Ising model on the Shastry–Sutherland lattice, with J₁, J₂, J₃, J₄, J₅ and h

The infinite Shastry–Sutherland lattice has sites (1,−2), (−2,−1), (2,1), (−1,2), repeated with periods (6,0) and (0,6), with metric R² = x² + y². Each site has a spin σ = ±1, and H = Σ J σᵢσⱼ − Σ h σᵢ, counting each pair once, with couplings labelled by symmetry class.

class | R² | example | pairs per site
1 | 8 | (4,−1) to (2,1) | 1/2
2 | 10 | (2,1) to (−1,2) | 2
3 | 20 | (−2,−1) to (2,1) | 1
4 | 32 | (1,−2) to (5,2) | 1/2
5 | 34 | (1,−2) to (−4,1) | 2

Bound the ground-state energy per site, E₀, for (J₁, J₂, J₃, J₄, J₅, h) = (5, 3, 2, −2, −1, 1), (8, 4, 6, −4, 3, 11), (4, 1, 1, 1, 2, 7) and (−8, 4, 3, 2, −2, 1).

With spatial averages M = ⟨σ⟩ and C = ⟨σᵢσⱼ⟩, the energy per site is E = (1/2)J₁C₁ + 2J₂C₂ + J₃C₃ + (1/2)J₄C₄ + 2J₅C₅ − hM. An inequality that holds in every state of a small cluster can be averaged over all the cluster's symmetry images. That makes it a linear constraint on these moments in any configuration, periodic or not. Below, a, b, c, … are the values on a cluster's sites, in order, and brackets give the classes of their pairs. Each step adds a constraint that the last optimum violates, and minimizes E again. The steps were picked from a wider search, with the final certificate known.

For (5, 3, 2, −2, −1, 1), E = −M + (5/2)C₁ + 6C₂ + 2C₃ − C₄ − 2C₅. Term by term, E ≥ −29/2 at the moments (M, C₁, C₂, C₃, C₄, C₅) = (1, −1, −1, −1, 1, 1).
On the pair a (−2,−1), b (2,1) [in class 3], L₁ = ⟨(1−a)(1−b)⟩ = 1 − 2M + C₃ ≥ 0. It was −2 at the last optimum; now linear programming gives E ≥ −27/2 at (0, −1, −1, −1, 1, 1).
On the triangle a (2,1), b (−1,2), c (1,4) [bc in class 1; ab, ac in 2], ⟨(a+b+c)²⟩ = 3 + 2C₁ + 4C₂ ≥ 1, as the sum is odd, so L₂ = 1 + C₁ + 2C₂ ≥ 0. It was −2; now E ≥ −17/2 at (0, 1, −1, −1, 1, 1).
On (1,−2), (2,1), (−1,2) [ab, bc in 2; ac in 3], (a+b+c)² ≥ 1 gives L₃ = 1 + 2C₂ + C₃ ≥ 0. It was −2; now E ≥ −15/2 at (0, −1, 0, −1, 1, 1).
On (4,−1), (−1,2), (1,4) [bc in 1; ab, ac in 5], (b+c−a)² ≥ 1 gives L₄ = 1 + C₁ − 2C₅ ≥ 0. It was −2; now E ≥ −11/2 at (1, 1, −1, 1, 1, 1).
On (4,−1), (2,1), (−1,2) [ab in 1; bc in 2; ac in 5], (b+c−a)² ≥ 1 gives L₅ = 1 − C₁ + C₂ − C₅ ≥ 0. It was −2, but (1/2, 0, −1/2, 0, 1, 1/2) still reaches −11/2.
On the square a (1,−2), b (−2,−1), c (2,1), d (−1,2) [ab, ac, bd, cd in 2; ad, bc in 3], ⟨(a+b+c+d−1)²⟩ = 5 − 8M + 8C₂ + 4C₃ ≥ 1, so L₆ = 1 − 2M + 2C₂ + C₃ ≥ 0. It was −1, but (0, −1, 0, −1, 1, 0) still reaches −11/2.
On a (1,−2), b (5,2), c (1,4), d (−1,2) [cd in 1; bc, da in 3; ab in 4], one of a = b, b ≠ c, c ≠ d, d ≠ a must fail. Their failure rates obey (1 − C₄)/2 + 2(1 + C₃)/2 + (1 + C₁)/2 ≥ 1, or L₇ = 2 + C₁ + 2C₃ − C₄ ≥ 0. It was −2; now E ≥ −31/6 at (0, −1/3, −1/3, −1/3, 1, 1/3).
On a (2,−5), b (1,−2), c (4,−1), d (2,1), e (−1,2), f (5,2) [cd in 1; ab, bc, bd, cf, de, df in 2; ac, be in 3; bf in 4; ce in 5; ad, ef in a further class 6, with R² = 36; ae, af in a further class 7, with R² = 58], ⟨(a+2b+c+d+e−f)²⟩ = 9 + 2C₁ + 10C₂ + 6C₃ − 4C₄ + 2C₅ ≥ 1, so L₈ = 4 + C₁ + 5C₂ + 3C₃ − 2C₄ + C₅ ≥ 0. It was −2/3; now E ≥ −5 at (0, 0, −1/2, 0, 1, 1/2).
The certificate is E + 5 = (9/8)L₂ + (3/4)L₃ + (9/8)L₄ + (1/2)L₆ + (1/4)L₈ + (1/2)(1 − C₄), in which no term is negative. From above, a search of periodic cells suggests σ = −1 only where x − y ≡ 1, 3 mod 8 (16-site cell). Per cell 4 of 8, 24 of 32, 8 of 16, 0 of 8 and 8 of 32 pairs are antiparallel, which matches the optimum, so E₀ = −5.
Relative to the ordering energy (a uniformly random configuration’s energy minus this one’s), 5, the gap went 190%, 170%, 70%, 50%, 10%, 10%, 10%, 3.3%, 0, and dropping one constraint reopens it to 40% (L₂), 30% (L₄), 10% (L₆) or 3.3% (L₈). Dropping just L₃ costs nothing. For general couplings the multipliers are (J₁ + 6J₂ − 6J₃ + 2J₅)/8 on L₂, (6J₂ − 3J₁ − 2J₃ − 6J₅ − 2h)/4 on L₃, (J₁ − 2J₂ + 2J₃ − 6J₅)/8 on L₄, h/2 on L₆, (J₁ − 2J₂ + 2J₃ + 2J₅)/4 on L₈ and (2J₂ − J₁ − 2J₃ − J₄ − 2J₅)/2 on (1 − C₄). Varying h alone, the proof holds for 0 ≤ h ≤ 5/2.

For (8, 4, 6, −4, 3, 11), E = −11M + 4C₁ + 8C₂ + 6C₃ − 2C₄ + 6C₅. With L₁ to L₈, E ≥ −35/2 at (1/2, −1, 0, 0, 1, −1).
On a (1,−2), b (−2,−1), c (4,−1), d (2,1), e (−1,2), f (5,2), g (1,4), add these lines, whose means follow the arrows:
  −(a + b + c + d + e + g) → −6M
  cd + eg → 2C₁
  ab + ac + ad + be + de + dg → 6C₂
  2ae + bd + fg → 4C₃
  −2af → −2C₄
  bg + ce + cg → 3C₅
  bc − ef → 0, in class 6
Over 2⁷ states the least sum is −5, so L₉ = 5 − 6M + 2C₁ + 6C₂ + 4C₃ − 2C₄ + 3C₅ ≥ 0. It was −5; now E ≥ −13 at (1, −1, 0, 1, −1, −1).
On a (5,−4), b (1,−2), c (7,−2), d (4,−1), e (2,1), f (−1,2), g (5,2), k (1,4), add:
  −2(a + b + c + f + g + k) − 4(d + e) → −20M
  4de + 2(ac + fk) → 8C₁
  2(bd + be + dg + eg) + ad + cd + ef + ek → 12C₂
  2(ab + bf + cg + gk) → 8C₃
  −2bg → −2C₄
  3(ae + ce + df + dk) → 12C₅
Over 2⁸ states the least sum is −14, so L₁₀ = 7 − 10M + 4C₁ + 6C₂ + 4C₃ − C₄ + 6C₅ ≥ 0. It was −8; now E ≥ −26/3 at (0, −1/3, 0, −1, −1/3, −1/3).
On the sites of L₁₀, add:
  −4(a + b + c + d + e + f + g + k) → −32M
  4(ac + de + fk) → 12C₁
  2(bd + be + dg + eg) + ad + cd + ef + ek → 12C₂
  4(ab + bf + cg + gk) → 16C₃
  −4bg → −4C₄
  5(ae + ce + df + dk) → 20C₅
Over 2⁸ states the least sum is −24, so L₁₁ = 6 − 8M + 3C₁ + 3C₂ + 4C₃ − C₄ + 5C₅ ≥ 0. It was −1/3; now E ≥ −334/39 at (0, −23/39, −1/13, −11/13, −11/39, −7/39).
On the sites of L₉, add:
  −(a + b + c + g) − 2(d + e) → −8M
  2(cd + eg) → 4C₁
  4de + 2(ad + be + dg) + ab + ac → 12C₂
  3ae + 2bd + fg → 6C₃
  −2af → −2C₄
  2ce + bg + cg → 4C₅
  bc − ef → 0, in class 6
Over 2⁷ states the least sum is −8, so L₁₂ = 4 − 4M + 2C₁ + 6C₂ + 3C₃ − C₄ + 2C₅ ≥ 0. It was −10/39; now E ≥ −17/2 at (1/6, −2/3, 0, −2/3, 0, 0).
The certificate is E + 17/2 = (1/4)L₆ + (1/2)L₉ + (1/4)L₁₀ + (1/2)L₁₁ + (1/4)L₁₂. Take σ = −1 only at (2,1), (−7,2), (−1,2), (5,2), (−2,5), with periods (6,6), (−6,12) (12-site cell). Per cell 5 of 6, 12 of 24, 10 of 12, 3 of 6 and 12 of 24 pairs are antiparallel, which matches the optimum, so E₀ = −17/2.
Relative to the ordering energy, 17/2, the gap went 106%, 53%, 2.0%, 0.75%, 0, and dropping one constraint reopens it to 0.65% (L₆), 7.8% (L₉), 7.2% (L₁₀), 2.0% (L₁₁) or 0.75% (L₁₂). For general couplings the multipliers are (J₁ − 4J₂ + 2J₃ + 3J₄ − 36J₅ + 11h)/20 on L₆, (13J₁ − 12J₂ − 4J₃ − 6J₄ − 48J₅ + 8h)/30 on L₇, (h − J₁ − 2J₃ − 3J₄)/6 on L₉, (11J₁ − 4J₂ − 18J₃ − 7J₄ − 36J₅ + 11h)/20 on L₁₀, (2J₃ + J₄ + 4J₅ − J₁ − h)/2 on L₁₁ and (12J₂ + 14J₃ + 11J₄ + 28J₅ − 3J₁ − 13h)/20 on L₁₂. Varying h alone, the proof holds for 11 ≤ h ≤ 148/13.

For (4, 1, 1, 1, 2, 7), E = −7M + 2C₁ + 2C₂ + C₃ + (1/2)C₄ + 4C₅. With L₁ to L₁₂, E ≥ −55/6 at (1, −1/3, 1, 1, −1, −1).
On (1,−2), (−4,1) [in class 5], L₁₃ = ⟨(1−a)(1−b)⟩ = 1 − 2M + C₅ ≥ 0. It was −2; now E ≥ −6 at (0, −1, 0, 1/2, −1, −1).
On the sites of L₄, (a+b+c)² ≥ 1 gives L₁₄ = 1 + C₁ + 2C₅ ≥ 0. It was −2; now E ≥ −23/4 at (1/2, −1, 0, 1/4, −1, 0).
On (1,−2), (5,2) [in class 4], L₁₅ = ⟨(1−a)(1−b)⟩ = 1 − 2M + C₄ ≥ 0. It was −1; now E ≥ −5 at (1/2, −1, 0, 1/2, 0, 0).
On (4,−1), (2,1) [in class 1], L₁₆ = ⟨(1−a)(1−b)⟩ = 1 − 2M + C₁ ≥ 0. It was −1; now E ≥ −29/6 at (1/3, −1/3, −1/3, 1/3, −1/3, −1/3).
On a (4,−1), b (2,1), c (−1,2), d (1,4) [ab, cd in 1; bc, bd in 2; ac, ad in 5], ⟨(a+b+c+d−1)²⟩ = 5 − 8M + 4C₁ + 4C₂ + 4C₅ ≥ 1, so L₁₇ = 1 − 2M + C₁ + C₂ + C₅ ≥ 0. It was −2/3; now E ≥ −9/2 at (1/4, 0, 0, −1/2, −1/2, −1/2).
On a (1,−2), b (4,−1), c (−4,1), d (−1,2), e (5,2), f (1,4), g (−2,5), k (2,7), add:
  −2(a + d + e + f + g) − 3(c + k) → −16M
  2df → 2C₁
  cd + dg + fg + fk − 2(ab + be) → 0, in class 2
  2(cg + gk) → 4C₃
  2ae → 2C₄
  2(ac + bd + bf + cf + dk + ek) → 12C₅
Over 2⁸ states the least sum is −12, so L₁₈ = 6 − 8M + C₁ + 2C₃ + C₄ + 6C₅ ≥ 0. It was −1/2; now E ≥ −43/10 at (3/10, 0, 0, −2/5, −2/5, −2/5).
The certificate is E + 43/10 = (1/5)L₆ + (1/10)L₁₅ + (8/5)L₁₇ + (2/5)L₁₈. Take σ = −1 only where y ≡ 1, 2, 8, 10 mod 15 (20-site cell). Per cell 4 of 10, 24 of 40, 12 of 20, 8 of 10 and 32 of 40 pairs are antiparallel, and the moments are (1/5, 1/5, −1/5, −1/5, −3/5, −3/5), so E₀ = −43/10.
Relative to the ordering energy, 43/10, the gap went 113%, 40%, 34%, 16%, 12%, 4.7%, 0, and dropping one constraint reopens it to 2.1% (L₆), 1.7% (L₁₅), 12% (L₁₇) or 4.7% (L₁₈). The simpler choice of σ = −1 only where y ≡ 1, 2 mod 9 (12-site cell) has moments (1/3, −1/3, 1/3, −1/3, −1/3, −1/3), so the certificate's nonzero term is L₆ = 2/3, and it lies (1/5)·(2/3) = 2/15 above the lower bound.

For (−8, 4, 3, 2, −2, 1), E = −M − 4C₁ + 8C₂ + 3C₃ + C₄ − 4C₅. With L₁ to L₁₈, E ≥ −8 at (0, 1, 0, −1, −1, 0).
On a (1,−2), b (−2,−1), c (2,1), d (−1,2), e (5,2), f (1,4), g (−2,5), k (4,5), add:
  −6df → −6C₁
  5(bd + fk) + 4(ab + ac + ce + ek) + cd + cf + dg + fg → 30C₂
  4(ad + bc + ck + ef) → 16C₃
  2(ae + cg) → 4C₄
  −3(bf + dk) → −6C₅
  2(bg + gk) − 2(af + de) → 0, in class 6
Over 2⁸ states the least sum is −18, so L₁₉ = 9 − 3C₁ + 15C₂ + 8C₃ + 2C₄ − 3C₅ ≥ 0. It was −4; now E ≥ −20/3 at (0, 1, 1/3, −1, −1, 1/3).
On a (1,−2), b (−2,−1), c (4,−1), d (2,1), e (−1,2), f (5,2), g (1,4), k (−2,5), l (4,5), add:
  −2(c + k) → −4M
  −2eg − 4cd → −6C₁
  3(be + gl) + 2(ab + ad + de + df + dg + fl) + ek + gk → 20C₂
  4(bd + dl) + 2(ae + fg) → 12C₃
  4dk + 2af → 6C₄
  −(bg + ce + cg + el) → −4C₅
  2(bk + kl) − 2(bc + cl) → 0, in class 6
Over 2⁹ states the least sum is −16, so L₂₀ = 8 − 2M − 3C₁ + 10C₂ + 6C₃ + 3C₄ − 2C₅ ≥ 0. It was −4/3; now E ≥ −46/7 at (4/21, 1/3, 0, −13/21, −11/21, 2/3).
On a cluster of 12 sites, optimized weights (not listed), checked on all 2¹² states, give L₂₁ = 38 − 16M − 14C₁ + 53C₂ + 32C₃ + 10C₄ − 15C₅ ≥ 0. It was −100/21; now E ≥ −70/11 at (4/33, 17/33, −13/33, 1/33, −25/33, 1/11).
On (1,−2), (2,1), (5,2) [ab, bc in 2; ac in 4], (a+b+c)² ≥ 1 gives L₂₂ = 1 + 2C₂ + C₄ ≥ 0. It was −6/11; now E ≥ −19/3 at (1/9, 8/9, −5/18, −2/9, −4/9, −1/6).
The certificate is E + 19/3 = (49/18)L₅ + (1/9)L₁₉ + (1/18)L₂₀ + (1/18)L₂₁ + (1/18)L₂₂. Take σ = −1 only where 4x + y ≡ 2, 3, 4, 9, 14, 16, 26, 28, 33 mod 36 (24-site cell). Per cell 2 of 12, 28 of 48, 16 of 24, 10 of 12 and 20 of 48 pairs are antiparallel, and the moments are (0, 2/3, −1/6, −1/3, −2/3, 1/6), so E₀ = −19/3.
Relative to the ordering energy, 19/3, the gap went 26%, 5.3%, 3.8%, 0.48%, 0, and dropping one constraint reopens it to 75% (L₅), 4.5% (L₁₉), 0.66% (L₂₀), 3.8% (L₂₁) or 0.48% (L₂₂). The simpler choice of σ = −1 only at (−1,−4), (1,−2), (7,−2), (4,−1), (2,1), (7,4), (4,5), (2,7), with periods (12,0), (0,12) (16-site cell) has moments (0, 1/2, −1/4, −1/4, −1/2, 1/4), so the certificate's nonzero terms are L₂₀ = 1/2 and L₂₁ = 1, and it lies (1/18)·(1/2) + (1/18)·1 = 1/12 above the lower bound.

The searches whose results were kept took 3 s.